The order of the low levels of LiH₃⁴⁺ (centred triangle, R = 1.5 bohr)

Two electrons move in the continuum around fixed nuclei: H(1), H(2) and H(3) form an equilateral triangle, at a distance R from Li at its centre, where R = 1.5. In atomic units Ĥ = h₁ + h₂ + 1/r₁₂, with h = −∇²/2 − 3/r_Li − 1/r_H(1) − 1/r_H(2) − 1/r_H(3). Energies omit the nuclear repulsion, 3·3/1.5 + 3·1/2.598 ≈ 7.155. The point group is D3h, with Li at (0, 0, 0), H(1) at (1.50, 0, 0), H(2) at (−0.75, 1.30, 0) and H(3) at (−0.75, −1.30, 0). Levels are numbered 1¹A₁′, 2¹A₁′, … in each sector. How much of their order can be proved?

Bounds are rounded outwards (lower ones down, upper ones up). Gaps come from the printed numbers.

The states of h below −0.85 are counted by the eigenvalues above 1 of its Birman–Schwinger kernel. Expanding that in 2024 Sturmians, with a bound on the rest, shows that eigenvalue number 31 is at most 0.95, so there are only 30: 7×a₁′ + 6×e′ + 4×a₂″ + 3×e″ + a₂′. Gaussian orbitals |i⟩ approximate those, and 2×a₁′ + 2×e′ + a₂″ more allow for correlation. Bounds on their residuals prove h ≥ Σ eᵢ|i⟩⟨i| − 0.85(1 − P), where P projects on all 37. These are the main ones used below, with their radius about the centre of charge, their mean inverse distance from each kind of centre (which shows where they sit) and their e:

orbital | √⟨r²⟩ | ⟨1/r_Li⟩ | ⟨1/r_H(1)⟩ | e
1a₁′ | 0.578 | 3.00 | 0.67 | −6.503
1e′ | 1.47 | 0.86 | 0.74 | −3.148
2a₁′ | 1.69 | 0.97 | 0.69 | −2.924
1a₂″ | 1.45 | 0.90 | 0.56 | −2.730
2e′ | 2.0 | 0.61 | 0.60 | −1.968
3a₁′ | 2.2 | 0.56 | 0.51 | −1.762
1e″ | 2.3 | 0.53 | 0.47 | −1.708
3e′ | 2.8 | 0.52 | 0.43 | −1.587
4a₁′ | 3.2 | 0.51 | 0.38 | −1.472
2a₂″ | 3.0 | 0.50 | 0.37 | −1.470

Without repulsion a configuration has its bare energy, the sum of its e. A state with an electron outside P is only known to lie above −6.503 − 0.85 = −7.353, a ceiling on every bound from these orbitals. Bazley's projection restores part of the repulsion: by Cauchy–Schwarz, 1/r₁₂ is at least the operator that is (Q r₁₂ Q)⁻¹ on a set Q of configurations and 0 elsewhere, so that replacement lowers every level. Here Q holds all 1369 products, and the true Ĥ in the same space gives upper bounds (37 s). Each gap is relative to the level's distance below the one-electron ion at −6.502.

level | leading configuration (uncertified) | its bare energy | lower | upper | gap
1¹A₁′ | (1a₁′)² 96% | −6.503 − 6.503 = −13.006 | −11.419 | −11.274 | 3.0%
1³E′ | 1a₁′ 1e′ 98% | −6.503 − 3.148 = −9.651 | −8.935 | −8.918 | 0.70%
1¹E′ | 1a₁′ 1e′ 95% | −6.503 − 3.148 = −9.651 | −8.863 | −8.827 | 1.5%
1³A₁′ | 1a₁′ 2a₁′ 98% | −6.503 − 2.924 = −9.427 | −8.786 | −8.773 | 0.57%
2¹A₁′ | 1a₁′ 2a₁′ 92% | −6.503 − 2.924 = −9.427 | −8.655 | −8.593 | 3.0%
1³A₂″ | 1a₁′ 1a₂″ 96% | −6.503 − 2.730 = −9.233 | −8.505 | −8.486 | 0.96%
1¹A₂″ | 1a₁′ 1a₂″ 93% | −6.503 − 2.730 = −9.233 | −8.434 | −8.392 | 2.2%
2³E′ | 1a₁′ 2e′ 95% | −6.503 − 1.968 = −8.471 | −7.934 | −7.911 | 1.6%
2¹E′ | 1a₁′ 2e′ 92% | −6.503 − 1.968 = −8.471 | −7.926 | −7.899 | 1.9%
2³A₁′ | 1a₁′ 3a₁′ 94% | −6.503 − 1.762 = −8.265 | −7.775 | −7.753 | 1.8%
3¹A₁′ | 1a₁′ 3a₁′ 92% | −6.503 − 1.762 = −8.265 | −7.772 | −7.748 | 1.9%
1³E″ | 1a₁′ 1e″ 95% | −6.503 − 1.708 = −8.211 | −7.743 | −7.716 | 2.2%
1¹E″ | 1a₁′ 1e″ 94% | −6.503 − 1.708 = −8.211 | −7.742 | −7.712 | 2.5%
3³E′ | 1a₁′ 3e′ 90% | −6.503 − 1.587 = −8.090 | −7.661 | −7.645 | 1.4%
3¹E′ | 1a₁′ 3e′ 82% | −6.503 − 1.587 = −8.090 | −7.633 | −7.604 | 2.6%
3³A₁′ | 1a₁′ 4a₁′ 91% | −6.503 − 1.472 = −7.975 | −7.600 | −7.587 | 1.2%
4¹A₁′ | 1a₁′ 4a₁′ 79% | −6.503 − 1.472 = −7.975 | −7.565 | −7.531 | 3.3%
2³A₂″ | 1a₁′ 2a₂″ 88% | −6.503 − 1.470 = −7.973 | −7.560 | −7.544 | 1.5%
2¹A₂″ | 1a₁′ 2a₂″ 80% | −6.503 − 1.470 = −7.973 | −7.534 | −7.503 | 3.1%

The same calculation puts every other level at −7.356 or above, so exactly 6·1 + 4·2 + 5·3 + 4·6 = 53 states lie lower, counting each level's spin and spatial degeneracy. The proved order is 1¹A₁′ < 1³E′ < 1¹E′ < 1³A₁′ < 2¹A₁′ < 1³A₂″ < 1¹A₂″ < {2³E′, 2¹E′} < {2³A₁′, 3¹A₁′} < {1³E″, 1¹E″} < 3³E′ < 3¹E′ < 3³A₁′ < {4¹A₁′, 2³A₂″, 2¹A₂″}, with chains of overlapping enclosures in braces. Within braces, 2³A₂″ lies below 2¹A₂″.

Separate Temple–Lehmann bounds with correlated Gaussians narrow 1¹A₁′ to [−11.2853436, −11.2853334], 1³E′ to [−8.921469, −8.921194] and 1¹E′ to [−8.833583, −8.833198].

Where one configuration makes up at least half of both a triplet and a singlet of the same symmetry, the best of these enclosures test Hund's rule. The means are those of the pure configuration in each spin:

configuration | levels | ⟨r₁₂⟩ | ⟨1/r₁₂⟩ | singlet − triplet | lower level
1a₁′ 1e′ | 1³E′, 1¹E′ | 1.53, 1.41 | 0.765, 0.903 | [0.087611, 0.088271] | triplet
1a₁′ 2a₁′ | 1³A₁′, 2¹A₁′ | 1.69, 1.65 | 0.676, 0.881 | [0.118, 0.193] | triplet
1a₁′ 1a₂″ | 1³A₂″, 1¹A₂″ | 1.50, 1.38 | 0.790, 0.943 | [0.052, 0.113] | triplet
1a₁′ 2e′ | 2³E′, 2¹E′ | 1.98, 1.97 | 0.588, 0.616 | [−0.015, 0.035] | undecided
1a₁′ 3a₁′ | 2³A₁′, 3¹A₁′ | 2.13, 2.13 | 0.541, 0.558 | [−0.019, 0.027] | undecided
1a₁′ 1e″ | 1³E″, 1¹E″ | 2.21, 2.21 | 0.522, 0.530 | [−0.026, 0.031] | undecided
1a₁′ 3e′ | 3³E′, 3¹E′ | 2.71, 2.68 | 0.473, 0.534 | [0.012, 0.057] | triplet
1a₁′ 4a₁′ | 3³A₁′, 4¹A₁′ | 3.10, 3.09 | 0.402, 0.466 | [0.022, 0.069] | triplet
1a₁′ 2a₂″ | 2³A₂″, 2¹A₂″ | 2.85, 2.82 | 0.453, 0.510 | [0.010, 0.057] | triplet